Sums of squares for a spin-½ chain with XZX, XZ, ZX and ZZ terms

Each site n ∈ ℤ has a spin ½, with Pauli matrices Xₙ, Yₙ, Zₙ, and

H = Σₙ [−XₙZₙ₊₁Xₙ₊₂ + XₙZₙ₊₁ + ZₙXₙ₊₁ + ZₙZₙ₊₁].

Bound the ground-state energy per site, e, by writing H as a constant plus squares.

Bounds are rounded outwards (lower ones down, upper ones up), but values after ≈ are rounded to the nearest. Gaps come from the printed numbers.

Term by term, e ≥ −4. Anticommuting terms do better, with a term shared among its translates where that helps: (−X₁Z₂X₃ + Z₃X₄ + Z₃Z₄)² = 3 and (0.5X₁Z₂ + 0.5X₂Z₃)² = 0.5, so e ≥ −√3 − √0.5 ≥ −2.440.

A square A†A has a nonnegative mean, and a Pauli string's lies in [−1, 1]. Write ≃ for equality once summed over translates.
A = 5 + 3X₁Z₂ + 2Z₁Z₂ − 3X₂Z₃X₄ has A†A = 47 + 30X₁Z₂ + 20Z₁Z₂ − 30X₂Z₃X₄ ≃ 47 + 30X₁Z₂ + 20Z₁Z₂ − 30X₁Z₂X₃.
B = 5 + 3Z₁X₂ + 3Z₂X₃ + 2Z₂Z₃ has B†B = 47 + 30Z₁X₂ + 30Z₂X₃ + 20Z₂Z₃ ≃ 47 + 60Z₁X₂ + 20Z₁Z₂.
The summand of H is then ≃ (1/30) A†A + (1/60) B†B − 47/20, so e ≥ −47/20 ≈ −2.3500.

A better choice:
C = 10X₂ − 5Z₂ − 4X₃ − 7iX₁Y₂ − 7iZ₁Y₂ − 2X₂X₃ − 5Z₃X₄ has C†C = 268 + 16X₂ − 40X₃ + 70X₁X₂ + 140X₁Z₂ + 70Z₁X₂ + 140Z₁Z₂ − 80X₂X₃ + 40Z₂X₃ − 28X₁Z₂X₃ − 28Z₁Z₂X₃ − 100X₂Z₃X₄ + 50Z₂Z₃X₄ ≃ 268 − 24X₁ − 10X₁X₂ + 140X₁Z₂ + 110Z₁X₂ + 140Z₁Z₂ − 128X₁Z₂X₃ + 22Z₁Z₂X₃.
D = 5Z₂ + 6X₃ + 3iX₁Y₂ + 3iZ₁Y₂ + 6X₂X₃ − Z₃X₄ has D†D = 116 + 72X₂ + 30X₁X₂ + 30Z₁X₂ + 60Z₂X₃ − 36X₁Z₂X₃ − 36Z₁Z₂X₃ − 10Z₂Z₃X₄ ≃ 116 + 72X₁ + 30X₁X₂ + 90Z₁X₂ − 36X₁Z₂X₃ − 46Z₁Z₂X₃.
The summand of H is then ≃ (1/140) C†C + (1/420) D†D − 46/21 − (1/21) Z₁Z₂X₃, so e ≥ −46/21 − 1/21 = −47/21 ≈ −2.2381.

A better choice:
E = 2 + 11X₂ − 7Z₂ − 6X₃ − 8iX₁Y₂ − 9iZ₁Y₂ − 4X₂X₃ − 5Z₃X₄ − 2X₁Z₂X₃ has E†E = 400 + 92X₂ − 28Z₂ − 112X₃ + 112X₁X₂ + 200X₁Z₂ + 126Z₁X₂ + 198Z₁Z₂ − 116X₂X₃ + 84Z₂X₃ − 20Z₃X₄ + 28X₁X₃ − 72X₁Z₂X₃ − 72Z₁Z₂X₃ − 110X₂Z₃X₄ + 70Z₂Z₃X₄ ≃ 400 − 20X₁ − 28Z₁ − 4X₁X₂ + 200X₁Z₂ + 190Z₁X₂ + 198Z₁Z₂ + 28X₁X₃ − 182X₁Z₂X₃ − 2Z₁Z₂X₃.
F = 7 − 5X₂ − 2Z₂ − 2X₃ + 7iY₃ − 8X₂X₃ + 7Z₃X₄ + 7Z₃Z₄ − 4X₁Z₂X₃ has F†F = 309 − 38X₂ − 28Z₂ + 52X₃ + 28Z₃ + 16X₁Z₂ − 92X₂X₃ + 112X₂Z₃ + 8Z₂X₃ + 98X₃X₄ + 98X₃Z₄ + 98Z₃X₄ + 98Z₃Z₄ + 16X₁X₃ − 56X₁Z₂X₃ + 56X₁Z₂Z₃ − 70X₂Z₃X₄ − 70X₂Z₃Z₄ − 28Z₂Z₃X₄ − 28Z₂Z₃Z₄ ≃ 309 + 14X₁ + 6X₁X₂ + 226X₁Z₂ + 106Z₁X₂ + 98Z₁Z₂ + 16X₁X₃ − 126X₁Z₂X₃ − 14X₁Z₂Z₃ − 28Z₁Z₂X₃ − 28Z₁Z₂Z₃.
G = 6 + 2Z₂ + 2X₃ + iX₁Y₂ + X₂X₃ + 3Z₃X₄ + 3Z₃Z₄ − 2X₁X₃ − 3X₁Z₂X₃ has G†G = 77 − 8X₁ + 4X₂ + 36Z₂ + 24X₃ − 12X₁Z₂ + 6X₂X₃ + 8Z₂X₃ + 36Z₃X₄ + 36Z₃Z₄ − 36X₁X₃ − 46X₁Z₂X₃ + 12Z₂Z₃X₄ + 12Z₂Z₃Z₄ ≃ 77 + 20X₁ + 36Z₁ + 6X₁X₂ − 12X₁Z₂ + 44Z₁X₂ + 36Z₁Z₂ − 36X₁X₃ − 46X₁Z₂X₃ + 12Z₁Z₂X₃ + 12Z₁Z₂Z₃.
The summand of H is then ≃ 0.00394 E†E + 0.0011 F†F + 0.0031 G†G − 2.1546 + 0.0014 X₁ − 0.00128 Z₁ − 0.00944 X₁X₂ + 0.0006 X₁Z₂ − 0.0016 Z₁X₂ + 0.00048 Z₁Z₂ − 0.01632 X₁X₃ − 0.00172 X₁Z₂X₃ + 0.0154 X₁Z₂Z₃ + 0.00148 Z₁Z₂X₃ − 0.0064 Z₁Z₂Z₃, so e ≥ −2.21072, after subtracting the sizes of the leftover strings.

Matrix-product states of bond dimension χ give e ≤ −1.996 (χ = 2), −2.003 (χ = 4) and −2.004 (χ = 8 to 32). From its unrounded means, the best has ⟨E†E⟩ = 27, ⟨F†F⟩ = 21.4 and ⟨G†G⟩ = 8.5. With their weights these contribute 0.106 + 0.024 + 0.026 = 0.156 to its excess of about 0.207 over −2.21072, and the leftover strings the rest. The best product state found has −1.799, which puts the correlation energy at about 0.205. Gaps to −2.004 below are fractions of that.

A semidefinite program finds the best squares built from all strings, of limited length, in a window of sites, with leftover terms of H bounded by their size:

most factors | most sites spanned | window | strings | e ≥ | gap | time
1 | 1 | 4 | 13 | −3.237 | 601% | 0.02 s
1 | 1 | 12 | 37 | −3.237 | 601% | 0.04 s
2 | 2 | 4 | 40 | −2.105 | 49% | 0.04 s
2 | 2 | 10 | 112 | −2.056 | 25% | 0.4 s
2 | 3 | 6 | 100 | −2.039 | 17% | 0.3 s
3 | 3 | 4 | 112 | −2.105 | 49% | 0.2 s
3 | 3 | 6 | 208 | −2.037 | 16% | 2 s
2 | 3 | 10 | 184 | −2.027 | 11% | 3 s

So −2.027 ≤ e ≤ −2.004. The lower bound comes from the row (2, 3, 10), by a separate certificate that is not printed. The row (2, 3, 6) falls from −2.039 to −2.041 when the squares may not use Yₙ anywhere, −2.041 without Xₙ, −2.041 without Zₙ, −2.041 without ZₙZₙ₊₁, −2.040 without ZₙXₙ₊₁, −2.040 without XₙZₙ₊₁, −2.040 without YₙXₙ₊₁ and −2.040 without XₙYₙ₊₁. Other strings, which it uses no more than these, were not tested.

uncertified mean | best row's optimum | trial state
XₙZₙ₊₁Xₙ₊₂ | 0.613 | 0.640
XₙZₙ₊₁ | −0.531 | −0.536
ZₙXₙ₊₁ | −0.531 | −0.536
ZₙZₙ₊₁ | −0.351 | −0.292
Xₙ | −0.420 | −0.455
Zₙ | 0.227 | 0.233
XₙXₙ₊₁ | 0.083 | 0.131
XₙXₙ₊₂ | 0.303 | 0.303
XₙZₙ₊₁Zₙ₊₂ | 0.044 | 0.051